Cutting p-terphenyl into fragments: lower bounds in the Hubbard model

The molecule is C₁₈H₁₄, with the SMILES c1ccc(-c2ccc(-c3ccccc3)cc2)cc1. Its 18 carbons, numbered in that order, have one π orbital each, and the 20 bonds are 1–2–…–14, 15–16, 17–18, 1–18, 4–17, 5–16, 8–15 and 9–14. The Hamiltonian is H = −t Σ hᵢⱼ + U Σ nᵢ↑nᵢ↓, where hᵢⱼ = Σσ (c†ᵢσ cⱼσ + h.c.) hops along a bond. Here t = 1 and U = 4, so energies are in units of t.

We bound E₀, the lowest energy of this finite lattice model with 18 π electrons, using interacting pieces of at most six atoms.

Bounds are rounded outwards (lower ones down, upper ones up), unless marked “about”. Gaps and percentages come from the printed numbers.

From above, the best determinant found, which breaks spin symmetry with |n↑ − n↓| up to 0.77, gives −9.285 and a matrix-product state of bond dimension 200 gives E₀ ≤ −11.573, with a hopping energy of −19.9. For a lower bound, put xᵢ = nᵢ − 1 and qᵢ = xᵢ²/2. Since Σxᵢ = 0, the on-site terms equal 4Σqᵢ. If H is cut into pieces, E₀ is at least the sum of their lowest eigenvalues, each taken over all electron numbers N and spins S (Anderson's bound).

Start with the stars (an atom and its neighbours). Each term is shared equally among those of the 18 pieces that contain it. Like pieces share a row.

piece | how many | N, S | energy ≥
−(1/2)(h₁₂ + h₂₃) + (4/3)(q₁ + q₂ + q₃) | 6 | 3, 1/2 | −0.7932
−(1/2)(h₂₃ + h₃₄) + (4/3)(q₂ + q₃) + q₄ | 8 | 3, 1/2 | −0.8247
−(1/2)(h₃₄ + h₄₅ + h₄,₁₇) + (4/3)(q₃ + q₁₇) + q₄ + q₅ | 4 | 4, 1 | −1.1152

So E₀ ≥ −6×0.7932 − 8×0.8247 − 4×1.1152 = −15.8176. The pieces' ground states disagree: ⟨h₃₄⟩ is 1.02 in {3, 4, 5, 17} but 1.32 in {2, 3, 4} (the symmetry-averaged trial state has 1.01), and ⟨q₄⟩ is 0.093 in {4, 5, 6, 16} but 0.179 in {3, 4, 5, 17} (the trial state has 0.129). Moving a little of a term to the piece where it contributes the higher energy raises the sum.

The next table tunes the shares, then adds a free-electron piece that spans the whole graph (its minimum is −Σ|one-electron levels|), and then lets overlapping pieces trade terms Sᵢ·Sⱼ, xᵢxⱼ and longer hops that cancel in the sum. A linking piece is a bond that those rings miss, with its neighbours if that makes at most six.

pieces | how many | atoms in each | equal | tuned | free piece | trades | gap/hopping energy | seconds
bonds | 20 | 2 | −25.92 | −25.87 | −20.44 | −20.44 | 45% | 1.1
stars | 18 | 3–4 | −15.82 | −13.95 | −13.95 | −13.81 | 11% | 1.7
connected triples | 26 | 3 | −17.00 | −15.39 | −15.26 | −15.26 | 19% | 2.0
hexagons with linking pieces | 5 | 6 | −13.61 | −12.58 | −12.58 | −12.43 | 4.3% | 10
connected sets of four | 38 | 4 | −16.84 | −13.42 | −13.42 | −12.97 | 7.0% | 6.4
bonds with all their neighbours | 20 | 4–6 | −15.52 | −13.18 | −13.18 | −12.75 | 5.9% | 12

For the hexagons with linking pieces, the three steps remove 51%, 0% and 7% of the equal shares' gap. Without the free piece, the tuned bonds do worse than simply dropping U, which gives about −24.77.

Here is a whole certificate on the hexagons with linking pieces, with the shares from the column “trades” rounded. One piece is left with no terms. Copies are images under the symmetries of H. A piece's slack is its mean in the symmetry-averaged trial state less its bound.

piece | copies | N, S | energy ≥ | slack
−(h₁₂ + h₁,₁₈ + h₂₃ + h₁₇,₁₈) − 0.4(h₃₄ + h₄,₁₇) + 4(q₁ + q₂ + q₁₈) + 3.5(q₃ + q₁₇) + 0.1q₄ − 0.2(x₃x₄ + x₄x₁₇) + 0.1x₃x₁₇ − 0.4(S₃·S₄ + S₃·S₁₇ + S₄·S₁₇) | 2 | 6, 0 | −2.763 | 0.082
−0.6(h₃₄ + h₄,₁₇) − h₄₅ − 0.4(h₅₆ + h₅,₁₆) + 0.5(q₃ + q₁₇) + 3.9q₄ + 2.9q₅ + 0.1(q₆ + q₁₆) + 0.2(x₃x₄ + x₄x₁₇) − 0.1x₃x₁₇ − 0.2x₆x₁₆ + 0.4(S₃·S₄ + S₃·S₁₇ + S₄·S₁₇) + 0.1(S₅·S₆ + S₅·S₁₆ + S₆·S₁₆) | 2 | 5, 1/2 or 7, 1/2 | −2.149 | 0.263
−0.6(h₅₆ + h₅,₁₆ + h₇₈ + h₈,₁₅) − (h₆₇ + h₁₅,₁₆) + 1.1(q₅ + q₈) + 3.9(q₆ + q₇ + q₁₅ + q₁₆) + 0.2(x₆x₁₆ + x₇x₁₅) − 0.1(S₅·S₆ + S₅·S₁₆ + S₆·S₁₆ + S₇·S₈ + S₇·S₁₅ + S₈·S₁₅) | 1 | 6, 0 | −2.653 | 0.213

So E₀ ≥ −2×2.763 − 2×2.149 − 2.653 = −12.477. The slacks of all copies add up to 0.903, which is this certificate's gap up to rounding, and 58% of that lies in the piece on {3, 4, 5, 6, 16, 17} and its image. The best entry in the table of all the cuts gives −12.43 ≤ E₀ ≤ −11.573.